The lowest D level of four bosons on a centre of charge 5, from its neighbours in Z

Four identical spinless bosons of unit mass and charge −1 move around a fixed charge Z = 5. In the continuum and in atomic units, H = Σᵢ(pᵢ²/2 − 5/rᵢ) + Σᵢ<ⱼ 1/rᵢⱼ. The sector D has L = 2 and even parity, with multiplets at E₁ ≤ E₂ ≤ …. Separate calculations give lower bounds on E₁ for two other values of the attracting charge Z, and for each a trial state with kinetic energy at most T, ⟨Σ1/rᵢ⟩ at least A and repulsion at most B:
Z | E₁ ≥ | T | A | B
4 | −17.4505 | 17.3556 | 10.2372 | 6.2379
6 | −44.0540 | 44.0519 | 16.4590 | 10.6505
What do these prove about E₁ at Z = 5, with no new integrals?

Bounds are rounded outwards (lower ones down, upper ones up), with square roots rounded up and E₁/Z² down. Gaps come from the printed bounds.

E₁ is a minimum over states, so each row gives an upper bound T − 5A + B. Shrinking all lengths by s makes that s²T − s(5A − B), whose least value is −(5A − B)²/(4T).
From Z = 4: 5A − B = 44.9481, so E₁ ≤ −27.5925 as it stands, and E₁ ≤ −29.1020 at s ≈ 1.2949.
From Z = 6: 5A − B = 71.6445, so E₁ ≤ −27.5926 as it stands, and E₁ ≤ −29.1300 at s ≈ 0.8132.

Without repulsion the sector begins with 1s³3d at −38.8889, so E₁ ≥ −(14/9)Z² ≥ −38.8889. Gaps below are measured from −29.1300, relative to the 9.7589 between these two.

1. In lengths 1/Z, H/Z² has a unit attracting charge and a positive repulsion of strength 1/Z. So E₁/Z² can only rise as Z falls, and E₁ ≥ (5/6)² × (−44.0540) ≥ −30.5931, a gap of 15%.
2. A minimum of linear functions of Z is concave, and lies above its chords. As 5 = (1/2)·4 + (1/2)·6, E₁ ≥ (1/2)(−17.4505) + (1/2)(−44.0540) ≥ −30.7523, a gap of 17%. Even −(14/9)Z² alone would lose (14/9) × 1 × 1 = 1.56 to this chord, against the 1.62 lost here.
3. Likewise E₁/Z² is concave in 1/Z. As 1/5 = (2/5)/4 + (3/5)/6, E₁ ≥ 25[(2/5)(−1.0906563) + (3/5)(−1.2237223)] ≥ −29.2624, a gap of 1.4%.
4. By the dilation above, √(−E₁) is a maximum of the linear functions (ZA − B)/(2√T), so it's convex in Z. Then √(−E₁) ≤ (1/2) × 4.177380 + (1/2) × 6.637319, and E₁ ≥ −29.2395, a gap of 1.1%.
5. Its slope never exceeds the limit √(14/9), so Z = 4 alone gives √(−E₁) ≤ 4.177380 + 1 × 1.247220, and E₁ ≥ −29.4263, a gap of 3.0%.

Thus −29.2395 ≤ E₁ ≤ −29.1300, by step 4. Uncertified, an interpolation of separate variational energies at Z = 4, 6, 10 and 18 gives E₁ ≈ −29.1482, and step 4 with those energies as inputs gives −29.1770. So of the gap of 0.1095, about 0.0182 is in the borrowed trial state, 0.0288 in the chord and 0.0625 in the given lower bounds.